Two electrons in a double well, in one dimension

Two electrons (ħ = m = 1) move in the continuum on the whole line, in the potential v(x) = −3 exp(−(x + 1)²) − 3 exp(−(x − 1)²). They have the softened Coulomb repulsion w(r) = 0.5/√(r² + 1). E is the lowest singlet, and E′ the lowest triplet.

Bounds, including those on v, orbital energies and Onsager's cost, are rounded outwards (lower ones down, upper ones up). Gaps and the percentage recovered come from the printed numbers.

Cutting the line at ±6 with Neumann conditions can only lower E, and v ≥ −0.001 outside. With one or two electrons out there, their repulsion dropped and the rest bounded as below, the energy is at least −2.419 − 0.001 = −2.420 or −2 × 0.001 = −0.002. So a lower bound for |x| < 6 holds on the whole line, up to −2.420.

Inside the cuts, orbitals 1 to 3 have energies of at least −2.419, −1.841, −0.648. Dropping w gives E ≥ −2 × 2.419 = −4.838.

Onsager: w is positive definite, so the two electrons with countercharges 1 and 1 at −1 and 1 have energy ≥ 0, self-terms included. In place of their repulsion, v gains w(|x + 1|) + w(|x − 1|), at a cost of ½(2 + 1² + 1²)w(0) + w(2) ≤ 1.224. The new levels inside the cuts give E ≥ −2 × 1.717 − 1.224 = −4.658, recovering 50% of w's effect (about 0.357).

A preliminary trial state gives E ≤ −4.48. Bazley's inequality w ≥ P[P(w + c)⁻¹P]⁻¹P − c holds for any projection P and shift c > 0. If P keeps the orbital products with energy under the cutoff −4.48 + c, all others stay at or above −4.48, and a finite matrix gives the bound. For the orbitals (1,1) alone, ⟨w⟩ ≈ 0.363 would become 1/1.844 − 0.2 ≈ 0.342 at c = 0.2. The cutoff −4.28 keeps one singlet and gives −4.494. The final trial state's main configurations in the first eight orbitals have these uncertified weights.
orbitals | energy | in that matrix's lowest state | in the final trial state
(1,1) | −2 × 2.419 = −4.838 | 1.0000 | 0.9938
(2,2) | −2 × 1.841 = −3.682 | left out | 0.0050
(1,3) | −2.419 − 0.648 = −3.067 | left out | 0.0011
all others | – | under 0.0005 | 0.0001

Rayleigh–Ritz with walls at ±6 gives upper bounds, and gaps are relative to w's effect, 0.357.
c | cutoff | Neumann states | lower | upper | gap | time
0.2 | −4.28 | 1 | −4.494 | −4.473 | 5.9% | 50 ms
1.5 | −2.98 | 4 | −4.48116 | −4.48044 | 0.20% | 50 ms
3 | −1.48 | 12 | −4.48085 | −4.48051 | 0.095% | 50 ms
5 | 0.52 | 32 | −4.480791 | −4.480746 | 0.013% | 60 ms
10 | 5.52 | 96 | −4.4807800 | −4.4807763 | 0.0010% | 70 ms
Neumann cuts at ±2 give −4.706 inside and −3.626 outside, and walls there give −4.282. Neumann cuts at ±3 give −4.486 inside and −2.475 outside, and walls there give −4.476. Altogether −4.4807800 ≤ E ≤ −4.4807763.

The same method encloses the other state.
state | bound without w (inside the cuts) | main orbitals and weight | lower | upper | minus E
lowest triplet | −4.260 | (1,2), over 99% | −4.0084540 | −4.0084508 | [0.4723223, 0.4723292]

Other repulsions give:
w | E | E′ − E
0.05/√(r² + 1) | [−4.79980, −4.79979] | [0.56641, 0.56643]
0.125/√(r² + 1) | [−4.74576, −4.74575] | [0.55017, 0.55019]
0.25/√(r² + 1) | [−4.65644, −4.65643] | [0.52356, 0.52358]
0.75/√(r² + 1) | [−4.30931, −4.30930] | [0.42390, 0.42392]